Zero-point energy of XeF₂ with the exact kinetic energy

In XeF₂, let ρ₁ and ρ₂ be the vectors from the central Xe to the two F atoms, in units of 2.006 Å, and θ the angle between them. Put uᵢ = 1/|ρᵢ|, zᵢ = 1 − uᵢ and d = cos θ + 1. With the commonest isotopes and the centre of mass removed, in cm⁻¹,

H = −0.2205(∇₁² + ∇₂²) − (0.1782∇₁ + 0.1782∇₂)² + V₁ + V₂ + 0.2205(u₁² + u₂²)(82100d + 45300d²) + W,
Vᵢ = 273000zᵢ² − 311000zᵢ³ + 8000000zᵢ⁶,
W = 26000z₁z₂.

The potential was fitted to B3LYP/def2-TZVPP gradients near equilibrium, except for the sixth powers, which were added to keep each Vᵢ above most of its quadratic term. The rounded numbers define H. Bound the lowest of its levels E₀ ≤ E₁ ≤ … with zero angular momentum and no exchange symmetry imposed. All claims are about this model, not about experiment.

Bounds, including any figure marked "at least", are rounded outwards (lower ones down, upper ones up), and the coefficients of inequalities in the safe direction. Gaps and percentages come from the printed bounds.

Three steps lead to a solvable operator below H. The term with the sum of gradients is the central Xe atom's kinetic energy, which is nonnegative and is dropped. By Sturm's theorem Vᵢ ≥ 223000zᵢ². And completing squares, 26000z₁z₂ ≥ −13000(z₁² + z₂²).

At zero angular momentum ψ depends only on the lengths ρᵢ and on c = cos θ, and on ρ₁ρ₂ψ each −∇ᵢ² acts as −∂²/∂ρᵢ² + uᵢ²L², with L² = −∂_c(1 − c²)∂_c. What is left therefore separates, since both bonds see the same angular operator L² + 82100d + 45300d². Its lowest levels λ are at least 405.26 and 1217.98, as found in Legendre polynomials with the potential among high degrees replaced by its minimum.

Each bond is then a Kratzer problem k(−∂²/∂ρ² + λu²) + Dz², with levels D(1 − g/n²) for g = D/k and n = v + ½ + √(g + λ + ¼), v = 0, 1, …. For Xe–F, k = 0.2205 and D = 223000 − 13000 = 210000, so g ≈ 952381 and the lowest has n − √g ≈ 0.707740 and an energy of at least 304.26. Adding the two bonds' energies at the same λ, for quanta (v₁, v₂, angular), gives E₀ ≥ 608.52 from (0, 0, 0), E₁ ≥ 965.76 from (0, 0, 1), E₂ ≥ 1037.29 from (0, 1, 0) and E₃ ≥ 1037.29 from (1, 0, 0) (300 ms).

That bound on E₀ is 115.6 under the best upper bound below, or 16% of E₀. In the best trial state below (uncertified), the central atom's kinetic energy accounts for 52.8 of it, the lowered stretching curves for 47.0 and the cross terms for 11.6; the other 4.2 is gained by relaxing the state.

Now take ρ₁^1041.2 exp(−1040ρ₁) ρ₂^1041.2 exp(−1040ρ₂) (1 − cos θ)^358 times a polynomial in ρ₁, ρ₂ and cos θ. All integrals are rational multiples of its norm (3.1 s). The Ritz energy ε is an upper bound, and with E₁ ≥ 965.76 and the variance σ², Temple's lower bound is ε − σ²/(965.76 − ε), provided that the denominator is positive.

degree | functions | ε | σ² | Temple's bound | gap/E₀
0 | 1 | 726.3 | 2187 | 717.0 | 1.3%
2 | 10 | 724.25 | 143.5 | 723.65 | 0.083%
4 | 35 | 724.160 | 2.753 | 724.148 | 0.0017%
6 | 84 | 724.15862 | 0.02627 | 724.15851 | 1.5×10⁻⁵%
8 | 165 | 724.158613 | 0.0001634 | 724.158611 | 2.8×10⁻⁷%

So 724.158611 ≤ E₀ ≤ 724.158613 for XeF₂. The harmonic frequencies of this H are 543.48, 502.25, 202.81 and 202.81, and half their sum, 725.675, is too high by at least 1.5. The best state has ⟨zᵢ⟩ = 0.00205 and ⟨d⟩ = 0.0028, uncertified.

Gaps and ratios use the printed bounds unless stated. Intermediate decimals and uncertified values are each rounded from full precision, but the half sum and the gain from relaxing use the printed ones. The final lower bound is the row of degree 8.